Forces and potentials from energy bounds for ¹A₁, ³B₂ and ¹B₂ in Li₂H₂⁶⁺ (square, R = 1.25 bohr)

Two electrons move in the continuum around fixed nuclei: Li(1), Li(2), H(1) and H(2) go round a square of side R, where R = 1.25. In atomic units Ĥ = h₁ + h₂ + 1/r₁₂, with h = −∇²/2 − 3/r_Li(1) − 3/r_Li(2) − 1/r_H(1) − 1/r_H(2). Energies omit the nuclear repulsion, 1/1.25 + 2·3/1.25 + 9/1.25 + 2·3/1.768 ≈ 16.194. The point group is C2v, with Li(1) at (0, 0.63, 0.31), Li(2) at (0, −0.63, 0.31), H(1) at (0, −0.63, −0.94) and H(2) at (0, 0.63, −0.94). In each of the sectors ¹A₁ (totally symmetric), ³B₂ (transforming like y) and ¹B₂, the levels are E₀ ≤ E₁ ≤ …, with each multiplet counted once. What does an enclosure of E₀ prove about the exact state?

Bounds are rounded outwards (lower ones and ρ down, upper ones up), and the factor 2λ + 2c − s is rounded up. Relative widths come from the printed numbers.

Certified lower bounds on the levels of h include −8.794 (1a₁), −7.666 (1b₂), −5.227 (2a₁) and −3.898 (2b₂). Their sums bound the levels of Ĥ, as the repulsion is positive. Bazley's projection, 1/r₁₂ ≥ (Q r₁₂ Q)⁻¹ with Q spanned by the pairs of 39 orbitals, restores part of it:

sector | some low configurations without repulsion | Bazley's E₀ ≥ | Bazley's E₁ ≥
¹A₁ | (1a₁)² −17.588, (1b₂)² −15.332, 1a₁ 2a₁ −14.021 | −16.385 | −14.047
³B₂ | 1a₁ 1b₂ −16.460, 1b₂ 2a₁ −12.893, 1a₁ 2b₂ −12.692 | −15.654 | −12.183
¹B₂ | 1a₁ 1b₂ −16.460, 1b₂ 2a₁ −12.893, 1a₁ 2b₂ −12.692 | −14.812 | −12.209

A normalized ψ of K correlated Gaussians has λ = ⟨Ĥ⟩ and r = (Ĥ − λ)ψ. Even with half its kinetic energy, h is certified to stay above −14.3. So with T the electrons' kinetic energy and any s > 0, Ĥ + c ≥ (T + s)/2 for c = 28.6 + s/2. Given ρ ≤ E₁ and μ ≥ ⟨r|(Ĥ + c)⁻¹|r⟩, the weighted Temple inequality bounds λ − E₀ by ε = μ(ρ + c)/(ρ − λ). Where Bazley's bound on E₀ is closer, ε is the distance to that. The part χ of ψ orthogonal to the exact state lies above ρ and has ⟨χ|Ĥ − E₀|χ⟩ ≤ ε, so ‖χ‖² ≤ b = ε/(ρ − λ) and ⟨χ|T|χ⟩ ≤ τ = 2ε + (2λ + 2c − s)b. By hydrogen's inequality ⟨χ|1/r|χ⟩ ≤ ‖χ‖‖∇χ‖, its 1/r₁₂ is at most √(bτ), and its Σ1/r over both electrons twice that. For an operator A ≥ 0, √⟨A⟩ obeys the triangle inequality, so the exact mean lies between the two values (√⟨ψ|A|ψ⟩ ± √⟨χ|A|χ⟩)², once the larger is divided by 1 − b. Each step is rounded outwards, with μ covering the rounding of λ, and each ± has one more unit in its last digit for the rounding of the root before it.

¹A₁ has ρ = −14.047, s = 5 and c = 31.1. Some smaller bases give:

K | λ | μ | ε | b | τ | √(T in ψ) ± √τ | exact T
32 | −16.3325 | 0.00226 | 0.0169 | 0.00740 | 0.216 | 2.760 ± 0.466 | [5.2, 10.5]
64 | −16.33339 | 0.000279 | 0.00209 | 0.000915 | 0.0267 | 2.760 ± 0.165 | [6.7, 8.6]
128 | −16.333489 | 2.99×10⁻⁵ | 0.000223 | 9.76×10⁻⁵ | 0.00285 | 2.7603 ± 0.0535 | [7.32, 7.92]

At K = 256 (75 s), λ = −16.3334983 and μ = 3.96×10⁻⁶. Rounding up, ε = 0.0000296, b = 0.0000296/2.2864983 = 1.30×10⁻⁵, τ = 2·0.0000296 + 24.54·1.30×10⁻⁵ = 0.000379 and √(bτ) = 7.02×10⁻⁵.

A | mean in ψ | its root ± √(bound in χ) | exact mean | relative width
T | 7.61938 | 2.7603 ± 0.0196 | [7.51, 7.73] | 2.9%
1/r₁₂ | 1.111942 | 1.05449 ± 0.00839 | [1.094, 1.130] | 3.2%
Σ1/r_Li(1) | 3.69608 | 1.9225 ± 0.0120 | [3.650, 3.743] | 2.5%
Σ1/r_H(1) | 1.44418 | 1.2017 ± 0.0120 | [1.415, 1.474] | 4.1%

³B₂ has ρ = −12.183, s = 5 and c = 31.1. Some smaller bases give:

K | λ | μ | ε | b | τ | √(T in ψ) ± √τ | exact T
32 | −15.63714 | 0.000938 | 0.00514 | 0.00149 | 0.0490 | 3.111 ± 0.223 | [8.3, 11.2]
64 | −15.637486 | 0.000102 | 0.000559 | 0.000162 | 0.00532 | 3.1106 ± 0.0731 | [9.22, 10.14]
128 | −15.6375223 | 1.16×10⁻⁵ | 0.0000636 | 1.85×10⁻⁵ | 0.000607 | 3.1106 ± 0.0248 | [9.52, 9.84]

At K = 256 (78 s), λ = −15.6375259 and μ = 2.37×10⁻⁶. Rounding up, ε = 0.0000130, b = 0.0000130/3.4545259 = 3.77×10⁻⁶, τ = 2·0.0000130 + 25.93·3.77×10⁻⁶ = 0.000124 and √(bτ) = 2.17×10⁻⁵.

A | mean in ψ | its root ± √(bound in χ) | exact mean | relative width
T | 9.67579 | 3.1106 ± 0.0113 | [9.60, 9.75] | 1.6%
1/r₁₂ | 0.801653 | 0.89535 ± 0.00467 | [0.793, 0.811] | 2.2%
Σ1/r_Li(1) | 3.880920 | 1.97001 ± 0.00660 | [3.854, 3.908] | 1.4%
Σ1/r_H(1) | 1.414726 | 1.18942 ± 0.00660 | [1.399, 1.431] | 2.3%

¹B₂ has ρ = −12.209, s = 5 and c = 31.1. Some smaller bases give:

K | λ | μ | ε | b | τ | √(T in ψ) ± √τ | exact T
32 | −14.6662 | 0.00218 | 0.0168 | 0.00684 | 0.225 | 2.886 ± 0.476 | [5.8, 11.4]
64 | −14.66710 | 0.000288 | 0.00222 | 0.000904 | 0.0297 | 2.886 ± 0.174 | [7.3, 9.4]
128 | −14.667202 | 3.23×10⁻⁵ | 0.000249 | 0.000102 | 0.00335 | 2.8863 ± 0.0580 | [7.99, 8.67]

At K = 256 (80 s), λ = −14.6672127 and μ = 4.70×10⁻⁶. Rounding up, ε = 0.0000362, b = 0.0000362/2.4582127 = 1.48×10⁻⁵, τ = 2·0.0000362 + 27.87·1.48×10⁻⁵ = 0.000485 and √(bτ) = 8.48×10⁻⁵.

A | mean in ψ | its root ± √(bound in χ) | exact mean | relative width
T | 8.33049 | 2.8863 ± 0.0222 | [8.20, 8.46] | 3.1%
1/r₁₂ | 1.646736 | 1.28325 ± 0.00922 | [1.623, 1.671] | 2.9%
Σ1/r_Li(1) | 3.62840 | 1.9048 ± 0.0132 | [3.57, 3.68] | 3.0%
Σ1/r_H(1) | 1.43703 | 1.1988 ± 0.0132 | [1.405, 1.469] | 4.5%

The total energy E is E₀ ∈ [λ − ε, λ] plus the centres' own [16.1941, 16.1942]. The virial theorem gives the force on a uniform stretch, −R dE/dR = E + ⟨T⟩:

state | E | E + ⟨T⟩ | dE/dR | the frame tends to
¹A₁ | [−0.1395, −0.1392] | [7.3705, 7.5908] | [−6.08, −5.89] | expand
³B₂ | [0.5565, 0.5567] | [10.1565, 10.3067] | [−8.25, −8.12] | expand
¹B₂ | [1.5268, 1.5270] | [9.7268, 9.9870] | [−7.99, −7.78] | expand

The exact means are ordered (with overlapping ones in braces) as follows.
T: ¹A₁ < ¹B₂ < ³B₂
1/r₁₂: ³B₂ < ¹A₁ < ¹B₂
Σ1/r_Li(1): {¹B₂, ¹A₁} < ³B₂
Σ1/r_H(1): {³B₂, ¹B₂, ¹A₁}